A particle on a graph of seven sites and ten bonds with four leads

A particle hops with amplitude −1 along the bonds 1–2, 2–3, 2–4, 2–5, 2–6, 3–5, 4–6, 5–6, 5–7, 6–7, and along semi-infinite chains: two at site 1 and two at site 2. The graph's sites have energies ε, and the chains' sites 0. Is the bottom of the spectrum, E₀, a bound state below the band edge −2?
  (a) ε = (1, 0, 0, 2, 1, 1, 1)
  (b) ε = (−1, 1, −1, 0, 0, 1, −1)
  (c) ε = (1, −1, −1, 0, 0, 1, 0)
  (d) ε = (2, 2, 0, 1, 1, 1, 2)

Bounds are rounded outwards (lower ones down, upper ones up). Percentages come from the rounded numbers as printed.

(a) No hopping is positive, so for any positive ψ, H minus the ratios Hψ/ψ is a sum of squares. The least ratio is therefore a lower bound, even if ψ is not normalizable. Let ψ change by a factor x with each step out along a chain, where the ratio is then −x − 1/x. With x = 3/8 and ψ = (9, 29, 15, 9, 17, 16, 9), Hψ on the graph is
  9 − 29 − 27/4 = −107/4, −9 − 15 − 9 − 17 − 16 − 87/4 = −351/4, −29 − 17 = −46, 18 − 29 − 16 = −27, 17 − 29 − 15 − 16 − 9 = −52, 16 − 29 − 9 − 17 − 9 = −48, 9 − 17 − 16 = −24
The least ratio is −46/15 there and −73/24 outside, so E₀ ≥ −46/15 ≥ −3.0667.

For an upper bound, take x = 2/5 and ψ = (2, 7, 4, 2, 4, 4, 2). A chain at site i has the amplitudes ψᵢx, ψᵢx², …, which add ψᵢ²x²/(1 − x²) to the squared norm and −2ψᵢ²x/(1 − x²) to the energy. Over the chains Σψᵢ² = 106, so ⟨H⟩ = [−2(14 + 28 + 14 + 28 + 28 + 16 + 8 + 16 + 8 + 8) + 4 + 8 + 16 + 16 + 4 − 106·(20/21)]/[109 + 106·(4/21)] = −8168/2713 ≤ −3.0106. As that is below −2, the particle binds.

Hence −3.0667 ≤ E₀ ≤ −3.0106, a gap of 5.6% of the trial state's binding energy (3.0106 − 2 = 1.0106). Numerically (uncertified) E₀ ≈ −3.0187, so the lower bound has 86% of the slack.

(b) With x = 1/3 and ψ = (15, 25, 21, 13, 25, 19, 19), Hψ is
  −15 − 25 − 10 = −50, 25 − 15 − 21 − 13 − 25 − 19 − 50/3 = −254/3, −21 − 25 − 25 = −71, −25 − 19 = −44, −25 − 21 − 19 − 19 = −84, 19 − 25 − 13 − 25 − 19 = −63, −19 − 25 − 19 = −63
The least ratio is −254/75 there and −10/3 outside, so E₀ ≥ −254/75 ≥ −3.3867.

For an upper bound, take x = 1/3 and ψ = (5, 8, 7, 4, 8, 6, 6). Over the chains Σψᵢ² = 178, so ⟨H⟩ = [−2(40 + 56 + 32 + 64 + 48 + 56 + 24 + 48 + 48 + 36) − 25 + 64 − 49 + 36 − 36 − 178·(3/4)]/[290 + 178·(1/8)] = −4190/1249 ≤ −3.3546. As that is below −2, the particle binds.

Hence −3.3867 ≤ E₀ ≤ −3.3546, a gap of 2.4% of the trial state's binding energy (3.3546 − 2 = 1.3546). Numerically E₀ ≈ −3.3558, so the lower bound has 96% of the slack.

(c) With x = 2/7 and ψ = (6, 25, 14, 10, 15, 12, 7), Hψ is
  6 − 25 − 24/7 = −157/7, −25 − 6 − 14 − 10 − 15 − 12 − 100/7 = −674/7, −14 − 25 − 15 = −54, −25 − 12 = −37, −25 − 14 − 12 − 7 = −58, 12 − 25 − 10 − 15 − 7 = −45, −15 − 12 = −27
The least ratio is −58/15 there and −53/14 outside, so E₀ ≥ −58/15 ≥ −3.8667.

For an upper bound, take x = 2/7 and ψ = (2, 8, 5, 3, 5, 4, 2). Over the chains Σψᵢ² = 136, so ⟨H⟩ = [−2(16 + 40 + 24 + 40 + 32 + 25 + 12 + 20 + 10 + 8) + 4 − 64 − 25 + 16 − 136·(28/45)]/[147 + 136·(4/45)] ≤ −3.8193. As that is below −2, the particle binds.

Hence −3.8667 ≤ E₀ ≤ −3.8193, a gap of 2.6% of the trial state's binding energy (3.8193 − 2 = 1.8193). Numerically E₀ ≈ −3.8275, so the lower bound has 83% of the slack.

(d) With x = 6/11 and ψ = (9, 28, 22, 15, 25, 23, 11), Hψ is
  18 − 28 − 108/11 = −218/11, 56 − 9 − 22 − 15 − 25 − 23 − 336/11 = −754/11, −28 − 25 = −53, 15 − 28 − 23 = −36, 25 − 28 − 22 − 23 − 11 = −59, 23 − 28 − 15 − 25 − 11 = −56, 22 − 25 − 23 = −26
The least ratio is −377/154 there and −157/66 outside, so E₀ ≥ −377/154 ≥ −2.4481.

For an upper bound, take x = 1/2 and ψ = (2, 7, 5, 4, 6, 6, 3). Over the chains Σψᵢ² = 106, so ⟨H⟩ = [−2(14 + 35 + 28 + 42 + 42 + 30 + 24 + 36 + 18 + 18) + 8 + 98 + 16 + 36 + 36 + 18 − 106·(4/3)]/[175 + 106·(1/3)] = −1510/631 ≤ −2.3930. As that is below −2, the particle binds.

Hence −2.4481 ≤ E₀ ≤ −2.3930, a gap of 14% of the trial state's binding energy (2.393 − 2 = 0.393). Numerically E₀ ≈ −2.4004, so the lower bound has 87% of the slack.